Ising model on the spinel cation lattice, with J₁, J₂, J₅, J₅′ and h

The infinite spinel cation lattice has sites (1,1,−3), (3,−1,−1) of type A and (0,0,0), (2,2,0), (2,0,2), (0,2,2) of type B, repeated with periods (4,4,0), (4,0,4) and (0,4,4), with metric R² = x² + y² + z². Each site has a spin σ = ±1, and H = Σ J σᵢσⱼ − Σ h σᵢ, counting each pair once, with couplings labelled by symmetry class.

class | R² | example | pairs per site
1 | 8 | (0,0,0) to (2,2,0), B–B | 2
2 | 11 | (−3,1,1) to (0,0,0), A–B | 4
5 | 27 | (5,1,1) to (0,0,0), A–B | 4
5′ | 27 | (3,3,3) to (0,0,0), A–B, Δz = ±3 | 4/3

Bound the ground-state energy per site, E₀, for (J₁, J₂, J₅, J₅′, h) = (−6, −4, −1, 2, 1), (4, 2, −1, −1, 26) and (6, −1, 1, −1, 10).

With spatial averages M = ⟨σ⟩ and C = ⟨σᵢσⱼ⟩, the energy per site is E = 2J₁C₁ + 4J₂C₂ + 4J₅C₅ + (4/3)J₅′C₅′ − (1/3)hM_A − (2/3)hM_B. An inequality that holds in every state of a small cluster can be averaged over all the cluster's symmetry images. That makes it a linear constraint on these moments in any configuration, periodic or not. Below, a, b, c, … are the values on a cluster's sites, in order, and brackets give the classes of their pairs. Each step adds a constraint that the last optimum violates, and minimizes E again. The steps were picked from a wider search, with the final certificate known.

For (−6, −4, −1, 2, 1), E = −(1/3)M_A − (2/3)M_B − 12C₁ − 16C₂ − 4C₅ + (8/3)C₅′. Term by term, E ≥ −107/3 at the moments (M_A, M_B, C₁, C₂, C₅, C₅′) = (1, 1, 1, 1, 1, −1).
On the pair a (0,0,0), b (3,3,3) [types BA; in class 5′], L₁ = ⟨(1−a)(1−b)⟩ = 1 − M_A − M_B + C₅′ ≥ 0. It was −2 at the last optimum; now linear programming gives E ≥ −35 at (−1, 1, 1, 1, 1, −1).
On (0,0,0), (−3,1,1) [types BA; in class 2], L₂ = ⟨(1−a)(1+b)⟩ = 1 + M_A − M_B − C₂ ≥ 0. It was −2; now E ≥ −104/3 at (0, 0, 1, 1, 1, −1).
On the triangle a (0,0,0), b (2,2,0), c (−1,−1,3) [types BBA; ab in class 1; ac in 2; bc in 5′], ⟨(b+c−a)²⟩ = 3 − 2C₁ − 2C₂ + 2C₅′ ≥ 1, as the sum is odd, so L₃ = 1 − C₁ − C₂ + C₅′ ≥ 0. It was −2; now E ≥ −91/3 at (1, 1, 1, 1, 1, 1).
The certificate is E + 91/3 = (1/2)L₁ + (1/6)L₂ + (13/6)L₃ + (59/6)(1 − C₁) + (41/3)(1 − C₂) + 4(1 − C₅), in which no term is negative. From above, a search of periodic cells suggests σ = +1 everywhere. Per cell 0 of 12, 0 of 24, 0 of 24 and 0 of 8 pairs are antiparallel, which matches the optimum, so E₀ = −91/3.
Relative to the ordering energy (a uniformly random configuration’s energy minus this one’s), 91/3, the gap went 18%, 15%, 14%, 0, and dropping one constraint reopens it to 14% (L₃). Dropping just L₁ or L₂ costs nothing. For general couplings the multipliers are h/2 on L₁, h/6 on L₂, (8J₅′ − 3h)/6 on L₃, (3h − 12J₁ − 8J₅′)/6 on (1 − C₁), (h − 12J₂ − 4J₅′)/3 on (1 − C₂) and −4J₅ on (1 − C₅). Varying h alone, the proof holds for 0 ≤ h ≤ 16/3.

For (4, 2, −1, −1, 26), E = −(26/3)M_A − (52/3)M_B + 8C₁ + 8C₂ − 4C₅ − (4/3)C₅′. With L₁ to L₃, E ≥ −142/3 at (1, 1, −1, −1, 1, 1).
On the sites of L₂, L₄ = ⟨(1−a)(1−b)⟩ = 1 − M_A − M_B + C₂ ≥ 0. It was −2; now E ≥ −94/3 at (1, 1, −1, 1, 1, 1).
On (0,0,0), (2,2,0) [types BB; in class 1], L₅ = ⟨(1−a)(1−b)⟩ = 1 − 2M_B + C₁ ≥ 0. It was −2; now E ≥ −22 at (1, 0, −1, 0, 1, 1).
On the sites of L₁, L₆ = ⟨(1+a)(1−b)⟩ = 1 − M_A + M_B − C₅′ ≥ 0. It was −1; now E ≥ −64/3 at (0, 0, −1, −1, 1, 1).
On (0,0,0), (5,1,1), (0,2,2) [types BAB; ac in 1; ab, bc in 5], (a−b+c)² ≥ 1 gives L₇ = 1 + C₁ − 2C₅ ≥ 0. It was −2; now E ≥ −52/3 at (0, 0, −1, −1, 0, 1).
On (0,0,0), (2,2,0), (2,0,2) [types BBB; all pairs in class 1], (a+b+c)² ≥ 1 gives L₈ = 1 + 3C₁ ≥ 0. It was −2; now E ≥ −50/3 at (1/3, 1/3, −1/3, −1/3, 1/3, 1).
On the regular tetrahedron a (0,0,0), b (2,2,0), c (2,0,2), d (0,2,2) [types BBBB; all pairs in class 1], ⟨(a+b+c+d−1)²⟩ = 5 − 8M_B + 12C₁ ≥ 1, so L₉ = 1 − 2M_B + 3C₁ ≥ 0. It was −2/3; now E ≥ −49/3 at (1/2, 1/2, 0, 0, 1/2, 1).
On (3,−1,−1), (0,0,0), (3,3,3) [types ABA; ab in 2; bc in 5′; ac in a further class 6, with R² = 32], (a+b−c)² ≥ 1 gives 1 + C₂ − C₅′ − C₆ ≥ 0. On the tetrahedron a (0,0,0), b (5,1,1), c (1,5,1), d (1,1,5) [types BAAA; ab, ac, ad in 5; bc, bd, cd in 6], ⟨(b+c+d−a−1)²⟩ = 5 − 6M_A + 2M_B − 6C₅ + 6C₆ ≥ 1, so 2 − 3M_A + M_B − 3C₅ + 3C₆ ≥ 0. Adding these two with weights 3 and 1 cancels C₆ and leaves L₁₀ = 5 − 3M_A + M_B + 3C₂ − 3C₅ − 3C₅′ ≥ 0. It was −1/2; now E ≥ −146/9 at (2/3, 1/2, 0, 1/6, 1/2, 5/6).
On (3,−1,−1), (0,0,0), (3,3,3) [types ABA; ab in 2; bc in 5′; ac in 6], (a+b−c)² ≥ 1 gives 1 + C₂ − C₅′ − C₆ ≥ 0. On a (0,0,0), b (5,1,1), c (1,5,1), d (3,3,3), e (1,1,5) [types BAAAA; bd, cd, de in a further class 3, with R² = 12; ab, ac, ae in 5; ad in 5′; bc, be, ce in 6], ⟨(b+c+d+e−a−2)²⟩ = 9 − 16M_A + 4M_B − 6C₅ − 2C₅′ + 6C₃ + 6C₆ ≥ 1, so 4 − 8M_A + 2M_B − 3C₅ − C₅′ + 3C₃ + 3C₆ ≥ 0. On the centred tetrahedron a (5,−3,−3), b (1,1,−3), c (3,−1,−1), d (1,−3,1), e (5,1,1) [types AAAAA; ac, bc, cd, ce in 3; ab, ad, ae, bd, be, de in 6], ⟨(a+b−c+d+e−2)²⟩ = 9 − 12M_A − 8C₃ + 12C₆ ≥ 1, so 2 − 3M_A − 2C₃ + 3C₆ ≥ 0. Adding these three with weights 15, 2 and 3 cancels C₃ and C₆ and leaves L₁₁ = 29 − 25M_A + 4M_B + 15C₂ − 6C₅ − 17C₅′ ≥ 0. It was −1/3; now E ≥ −81/5 at (19/30, 1/2, 0, 2/15, 1/2, 5/6).
On a (1,1,−3), b (0,−2,−2), c (−2,0,−2), d (−2,−2,0), e (0,0,0), f (2,2,0), g (1,−3,1), k (−3,1,1), l (2,0,2) [types ABBBBBAAB], add these lines, whose means follow the arrows:
  −2k − 3(a + g) → −8M_A
  −(f + l) − 5(b + c + d + e) → −22M_B
  2(bc + bd + be + cd + ce + de) + fl → 13C₁
  ab + ac + ae + af + bg + ck + dg + dk + eg + ek + gl → 11C₂
  −(fk + kl) → −2C₅
  ad + bk + cg → 3C₅′
Over 2⁹ states the least sum is −13, so L₁₂ = 13 − 8M_A − 22M_B + 13C₁ + 11C₂ − 2C₅ + 3C₅′ ≥ 0. It was −1/10; now E ≥ −340/21 at (5/7, 1/2, 0, 3/14, 1/2, 11/14).
The certificate is E + 340/21 = (116/21)L₄ + 5L₅ + (34/21)L₇ + (1/21)L₉ + (2/21)L₁₁ + (2/21)L₁₂. Take σ = −1 only at (1,1,−3), (6,0,−2), (−2,−2,0), (4,4,0), (−2,6,0), (4,−2,2), (0,2,2), (−5,3,3), (−2,0,6), with periods (8,−4,4), (4,8,−4), (−4,4,8) (42-site cell). Per cell 42 of 84, 66 of 168, 42 of 168 and 6 of 56 pairs are antiparallel, which matches the optimum, so E₀ = −340/21.
Relative to the ordering energy, 340/21, the gap went 192%, 94%, 36%, 32%, 7.1%, 2.9%, 0.88%, 0.20%, 0.059%, 0, and dropping one constraint reopens it to 14% (L₄), 19% (L₅), 6.2% (L₇), 0.20% (L₁₁) or 0.059% (L₁₂). Dropping just L₉ costs nothing. As M_A = 5/7 − (232/21)L₄ − (26/21)L₇ − (65/21)L₉ + (1/7)L₁₁ + (17/21)L₁₂, any configuration within ε of E₀ has 5/7 − 65ε ≤ M_A ≤ 5/7 + (17/2)ε.

For (6, −1, 1, −1, 10), E = −(10/3)M_A − (20/3)M_B + 12C₁ − 4C₂ + 4C₅ − (4/3)C₅′. With L₁ to L₁₂, E ≥ −46/3 at (1, 1/2, 0, 1, −1, 1/2).
On (0,0,0), (5,1,1) [types BA; in class 5], L₁₃ = ⟨(1−a)(1−b)⟩ = 1 − M_A − M_B + C₅ ≥ 0. It was −3/2; now E ≥ −40/3 at (0, 0, −1/3, 1, −1, 1).
On a (3,−1,−1), b (0,0,0), c (2,2,0), d (2,0,2), e (0,2,2) [types ABBBB; bc, bd, be, cd, ce, de in 1; ab, ac, ad in 2; ae in 5′], ⟨(b+c+d+e−a)²⟩ = 5 + 12C₁ − 6C₂ − 2C₅′ ≥ 1, so L₁₄ = 2 + 6C₁ − 3C₂ − C₅′ ≥ 0. It was −4; now E ≥ −124/15 at (−2/5, 2/5, −1/15, 1/5, −1, 1).
On a (1,1,−3), b (0,−2,−2), c (−2,0,−2), d (−2,−2,0), e (0,0,0), f (2,2,0), g (1,−3,1), k (−3,1,1), l (2,0,2), m (0,2,2) [types ABBBBBAABB], add:
  −(a + g + k) → −3M_A
  −(b + c + d) − 4(e + f + l + m) → −19M_B
  3(bc + bd + cd) + 2(be + ce + de + ef + el + em + fl + fm + lm) → 27C₁
  −(ab + ac + bg + ck + dg + dk) → −6C₂
  al + am + fg + fk + gm + kl → 6C₅
  −(ad + bk + cg) → −3C₅′
Over 2¹⁰ states the least sum is −14, so L₁₅ = 14 − 3M_A − 19M_B + 27C₁ − 6C₂ + 6C₅ − 3C₅′ ≥ 0. It was −22/5; now E ≥ −8 at (0, 0, −1/3, 1/3, −1, −1).
On a (−4,−4,0), b (−2,−2,0), c (0,0,0), d (2,2,0), e (1,−3,1), f (−3,1,1), g (−2,−4,2), k (−4,−2,2), l (2,0,2), m (0,2,2), o (−1,−1,3) [types BBBBAABBBBA], add:
  −10(e + f) → −20M_A
  −6(a + d + g + k + l + m) → −36M_B
  6(ag + ak + dl + dm + gk + lm) + 4(ab + bc + bg + bk + cd + cl + cm) → 64C₁
  2(eg + el + fk + fm) − 4(go + ko + lo + mo) − 8(bo + co) → −24C₂
  4(ek + em + fg + fl) + 3(ae + af + de + df) → 28C₅
  −4(ao + do) → −8C₅′
Over 2¹¹ states the least sum is −44, so L₁₆ = 11 − 5M_A − 9M_B + 16C₁ − 6C₂ + 7C₅ − 2C₅′ ≥ 0. It was −4/3; now E ≥ −160/21 at (4/7, 2/7, −1/7, 3/7, −1/7, −1/7).
On a (−2,0,−2), b (2,4,−2), c (3,−1,−1), d (−1,3,−1), e (−2,−2,0), f (0,0,0), g (2,2,0), k (4,4,0), l (2,0,2), m (0,2,2), o (−1,−1,3), p (3,3,3), r (2,−2,4), s (4,0,4) [types BBAABBBBBBAABB], add:
  −2c → −2M_A
  −(a + b + e + k + r + s) − 2(f + g + l + m) → −14M_B
  6(fg + fl + fm + gl + gm + lm) → 36C₁
  −(ad + bd + eo + kp + or + ps) − 2(cf + cg + cl + df + dg + dm + fo + gp + lo + lp + mo + mp) → −30C₂
  ac + ao + bc + bp + ce + ck + cr + cs + de + dk + os + pr → 12C₅
  −2(cm + dl + fp + go) → −8C₅′
Over 2¹⁴ states the least sum is −22, so L₁₇ = 11 − M_A − 7M_B + 18C₁ − 15C₂ + 6C₅ − 4C₅′ ≥ 0. It was −6/7; now E ≥ −251/33 at (13/22, 5/22, −2/11, 3/11, −2/11, 1/11).
The certificate is E + 251/33 = (21/22)L₉ + (21/11)L₁₃ + (15/22)L₁₄ + (1/66)L₁₅ + (3/11)L₁₆ + (1/66)L₁₇. Take σ = −1 only at (2,0,−6), (0,4,−4), (1,1,−3), (−2,0,−2), (4,2,−2), (−2,−2,0), (−6,2,0), (2,2,0), (−2,6,0), (0,8,0), (5,1,1), (4,−2,2), (−6,0,2), (−5,3,3), (0,−4,4), (2,−2,4), (−2,2,4), (6,2,4), (2,6,4), (−4,2,6), (−1,3,7), (0,0,8), with periods (4,4,8), (8,−8,0), (4,12,−8) (72-site cell). Per cell 84 of 144, 100 of 288, 156 of 288 and 44 of 96 pairs are antiparallel, and the moments are (2/3, 1/4, −1/6, 11/36, −1/12, 1/12), so −251/33 ≤ E₀ ≤ −68/9. The gap, (1/66)·(1/6) + (3/11)·(1/6) + (1/66)·(1/6) = 5/99, comes from L₁₅ = 1/6, L₁₆ = 1/6 and L₁₇ = 1/6. The search did not close it.
Relative to the ordering energy, 68/9, the gap went 103%, 76%, 9.4%, 5.9%, 0.84%, 0.67%, and dropping one constraint widens it to 2.9% (L₉), 3.7% (L₁₃), 4.7% (L₁₄), 0.84% (L₁₅), 3.7% (L₁₆) or 0.84% (L₁₇). The simpler choice of σ = −1 only at (0,2,−6), (1,1,−3), (0,−2,−2), (2,4,−2), (6,−2,0), (0,0,0), (2,2,0), (0,8,0), (−6,0,2), (6,4,2), (2,−2,4), (0,4,4), (2,2,8), with periods (4,8,−4), (−4,8,4), (4,0,12) (48-site cell) has moments (7/8, 1/4, −1/6, 7/24, 1/8, 1/8), so the certificate's nonzero terms are L₁₅ = 3/4, L₁₆ = 7/12 and L₁₇ = 5/4, and it lies (1/66)·(3/4) + (3/11)·(7/12) + (1/66)·(5/4) = 25/132 above the lower bound.

The searches whose results were kept took 5 s.